Lower bounds from spin-reflection positivity for a C₁₂H₁₂ non-Kekulé diradical with one square in the Hubbard model

The molecule is C₁₂H₁₂, with the SMILES [CH2]C(=C)C=CC1=C([CH2])C(=C)C1=C. Its 12 carbons, numbered in that order, have one π orbital each, and the 12 bonds are 1–2–3, 4–5–6–7–8, 9–10, 11–12, 2–4, 6–11, 7–9 and 9–11. The Hamiltonian is H = −t Σ hᵢⱼ + U Σ nᵢ↑nᵢ↓, where hᵢⱼ = Σσ (c†ᵢσ cⱼσ + h.c.) hops along a bond. Here t = 1 and U = 1, so energies are in units of t.

E(M) is the lowest energy of this finite lattice model with 12 π electrons and Sᶻ = M, that is, with total spin at least M. We certify these energies and the spin gap.

Bounds are rounded outwards (lower ones down, upper ones up), unless marked ≈. Differences and percentages come from the printed numbers, and errors marked < are rounded up.

Atoms 1, 3, 4, 6, 8, 9 and 12 form one sublattice, against five in the other, and we start from half the difference, M = 1. Exchange particles and holes for the down spins, with a sign on one sublattice. A state becomes a 792×792 matrix W, indexed by the occupations a of seven up electrons and b of seven down holes. H acts as L(W) = TW + WT + D∘W, where T is the spinless hopping, ∘ multiplies entries, and D(a, b) = 7 − a·b. The cross term is minus a Gram matrix.

Replacing a Hermitian W by |W| can't raise that term and changes no other, so some lowest state has W₀ ⪰ 0 (Lieb). If W ≻ 0 and L(W) ⪰ eW, then E(1) tr(W₀W) = tr(W₀L(W)) ≥ e tr(W₀W). This matrix form of Barta's bound needs only 792×792 factorizations for 627,264 amplitudes. The Hückel levels are ±2.441, ±1.854, ±1.120, ±1, ±0.592 and 0 (twice). W = 1 has L(W) = 2T, so the lowest seven give e ≈ 2×(−7.007) = −14.014. The best determinant found gives −11.25146 and a converged Lanczos vector −11.45864. Errors below are measured from the latter, as shares of the correlation energy between the two, 0.20718.

The matrix exp(−βT) is a projected spin-density-wave state, and multiplying its entries by exp(−gD), a Gutzwiller factor, keeps it positive. With tr W² = 1 and δ = 10⁻⁷ added to the diagonal, the largest e and the Rayleigh quotient bracket E(1) (a dash is below −100):

β | g = 0 | g = 0.05 | g = 0.1 | g = 0.2 | g = 0.3
0.3 | [−12.7, −6.2] | [−12.7, −6.0] | [−12.7, −5.8] | [−12.8, −5.4] | [−12.9, −4.9]
0.5 | [−12.15, −8.5] | [−12.20, −8.3] | [−12.25, −8.1] | [−12.35, −7.7] | [−12.45, −7.2]
0.7 | [−11.93, −9.6] | [−11.93, −9.5] | [−11.97, −9.4] | [−12.07, −9.1] | [−12.17, −8.7]
1.5 | [–, −10.99] | [−34, −11.02] | [−15.7, −11.02] | [−11.64, −10.96] | [−11.74, −10.80]
3 | [–, −11.22] | [−51, −11.30] | [−28, −11.35] | [−20.5, −11.392] | [−18.5, −11.32]
10 | [–, −11.21] | [–, −11.30] | [–, −11.368] | [–, −11.419] | [–, −11.370]

The best lower bound here, at β = 1.5 and g = 0.2, errs by 88%, and the best upper bound, at β = 10 and g = 0.2, by 19%. The latter state's own lower bound is worse than that of W = 1. Lanczos vectors grown from W = 1 needn't be positive, so δ is tuned for their lower bounds.

steps | least eigenvalue of W | δ | E(1) ≥ | error | E(1) ≤ | error
4 | −0.04 | 0.1 | −12.68 | 590% | −8.754 | >1000%
8 | −0.01 | 0.03 | −11.76 | 145% | −10.997 | 223%
12 | −0.01 | 0.3 | −12.13 | 324% | −11.408 | 24%
16 | −0.01 | 0.1 | −12.35 | 430% | −11.4559 | 1.3%
24 | −10⁻⁴ | 0.001 | −11.95 | 237% | −11.45862 | 0.0097%
32 | −3×10⁻⁵ | 0.001 | −11.87 | 199% | −11.45864 | <0.005%

After 81 Lanczos steps, W's eigenvalues begin 0.971, 0.120, 0.101, 0.097 and 0.079, and 74 of the 792 are below 10⁻⁷. With δ = 10⁻⁹ it proves −11.45865 ≤ E(1) ≤ −11.45864, in 8.4 s. Other sectors go the same way.

M | size of W | free electrons | E(M) ≥ | E(M) ≤ | E(M) − E(M − 1)
0 | 924 | −14.014 | −11.4587 | −11.4586 | –
1 | 792 | −14.014 | −11.4587 | −11.4586 | [−0.0001, 0.0001]
2 | 495 | −12.830 | −10.5116 | −10.5115 | [0.9470, 0.9472]
3 | 220 | −10.830 | −8.9462 | −8.9461 | [1.5653, 1.5655]
4 | 66 | −8.590 | −7.1353 | −7.1352 | [1.8108, 1.8110]
5 | 12 | −4.882 | −4.0900 | −4.0899 | [3.0452, 3.0454]
6 | 1 | 0.000 | 0.0000 | 0.0000 | [4.0899, 4.0900]

So E(1) belongs to a triplet, no state lies more than 0.0001 below it, and the lowest state of higher spin is 0.9470 to 0.9472 above it, against 1.184 for free electrons.